An acceptor in a spherical valence band under uniaxial strain

The Luttinger parameters are γ₁ = 1 and γ₂ = γ₃ = 0.1. With spin-3/2 matrices J, in effective atomic units, H = 0.625p² − 0.1(p·J)² − 0.25J_z² − 1/r. Enclose E, the lowest level with F_z = L_z + J_z = 1/2 and odd parity, in the 3D continuum.

Bounds are rounded outwards (lower ones down, upper ones up). Gaps and percentages come from the printed numbers.

The bands' inverse masses are 0.8 and 1.2. At p = 0 the states J_z = 3/2, 1/2, −1/2, −3/2 have energies −0.5625, −0.0625, −0.0625 and −0.5625, so the lowest edge is E₀ = −0.5625. The kinetic energy is ½p·Gp for a 12×12 matrix G, whose symmetric choice has eigenvalues 0.6 (×4), 1.1 (×6) and 1.5 (×2). The momenta commute, so 0.2iε_abc J_c can be added to G_ab for free, which makes them 0.8 (×10) and 2 (×2).

The kinetic energy is at least 0.4p², and the sector's lowest Coulomb level has n = 2, so E ≥ −1/(2·0.8·2²) − 0.5625 ≥ −0.7188. From above, the trial function r e^(−λr) with nℓ, m, spin = 2p, −1, 3/2 has ⟨H⟩ = 0.52λ² − 0.5λ − 0.5625, and λ = 0.48 gives E ≤ −0.6826.

To prove E ≥ ε, show that H − ε has no negative eigenvalue. For a share t of the kinetic energy, write H − ε = [t(p² + λ²)/2 − 1/r] + W. The bracket is diagonal in the Sturmians, which are Coulomb functions with the common exponent λ and ⟨1/r⟩ = 1. Its entries are tλn − 1, with n = radial nodes + ℓ + 1, so only the first few are negative. W is a sum of squares ‖Xψ‖². Projecting each Xψ on a few Sturmians can only lower it, and leaves a finite matrix (Bazley–Fox).

Now every square is projected on n ≤ N + 1 and ℓ ≤ max ℓ + 1. The upper bound is Rayleigh–Ritz's on n ≤ N, with its own λ, and both are checked in interval arithmetic.
N | max ℓ | functions | λ | t | lower | upper | gap/binding | seconds, given λ
2 | 1 | 3 | 0.55 | 0.79 | −0.6864 | −0.6834 | 0.024 | 0.1
3 | 2 | 6 | 0.55 | 0.798 | −0.68539 | −0.68409 | 0.011 | 0.1
4 | 3 | 13 | 0.55 | 0.798 | −0.685179 | −0.68493 | 0.0020 | 0.2
6 | 5 | 31 | 0.55 | 0.798 | −0.685099 | −0.685058 | 3.3e-4 | 0.1
8 | 6 | 53 | 0.55 | 0.798 | −0.6850855 | −0.68507907 | 5.2e-5 | 0.2
11 | 7 | 102 | 0.55 | 0.798 | −0.6850814 | −0.68507975 | 1.3e-5 | 0.2
15 | 8 | 162 | 0.55 | 0.798 | −0.68508026 | −0.685079882 | 3.1e-6 | 0.3
21 | 9 | 300 | 0.55 | 0.798 | −0.685079971 | −0.685079891 | 6.5e-7 | 0.6
The binding energy obeys 0.122579891 ≤ E₀ − E ≤ 0.122579971, and relative gaps use its lower end. The earlier lower bound falls short of the best upper one by 28% (heaviest mass).

At N = 11 and ε = −0.6850814, W = ½p·(G − 0.798)p + diag(0.0018839, 0.5018839, 0.5018839, 0.0018839).

Keeping only the lowest angular momenta, at N = 11 and the same λ, with t searched afresh:
max ℓ | its weight in ψ at N = 21 (uncertified) | lower | upper
1 | 0.99575 | −0.68563 | −0.68420
3 | 0.00424 | −0.6850833 | −0.6850768
5 | 9.8e-6 | −0.6850814 | −0.68507975

The best Ritz function's moments (uncertified), with the first trial's in brackets, are ⟨1/r⟩ ≈ 0.248 (0.240), ⟨r⟩ ≈ 5.06 (5.21), ⟨p²⟩ ≈ 0.249 (0.230), ⟨J_z⟩ ≈ 1.49 (1.50) and ⟨J_z²⟩ ≈ 2.24 (2.25).

Other levels, bounded the same way:
sector | level | lower | upper | level − E ≥ | ≤
F_z = 3/2, even | 1 | −1.07692 | −1.07688 | −0.39185 | −0.39180
F_z = 1/2, even | 1 | −0.62488 | −0.62477 | 0.06019 | 0.06031
F_z = 3/2, odd | 1 | −0.70106 | −0.70105 | −0.01599 | −0.01597

Varying the coefficient of J_z²:
coefficient of J_z² | E₀ | binding at least | at most
0 | 0 | 0.15119 | 0.15121
−0.125 | −9/32 | 0.12412 | 0.12414
−0.25 | −0.5625 | 0.12257 | 0.12258
−0.5 | −1.125 | 0.12172 | 0.12174
−1 | −2.25 | 0.12126 | 0.12128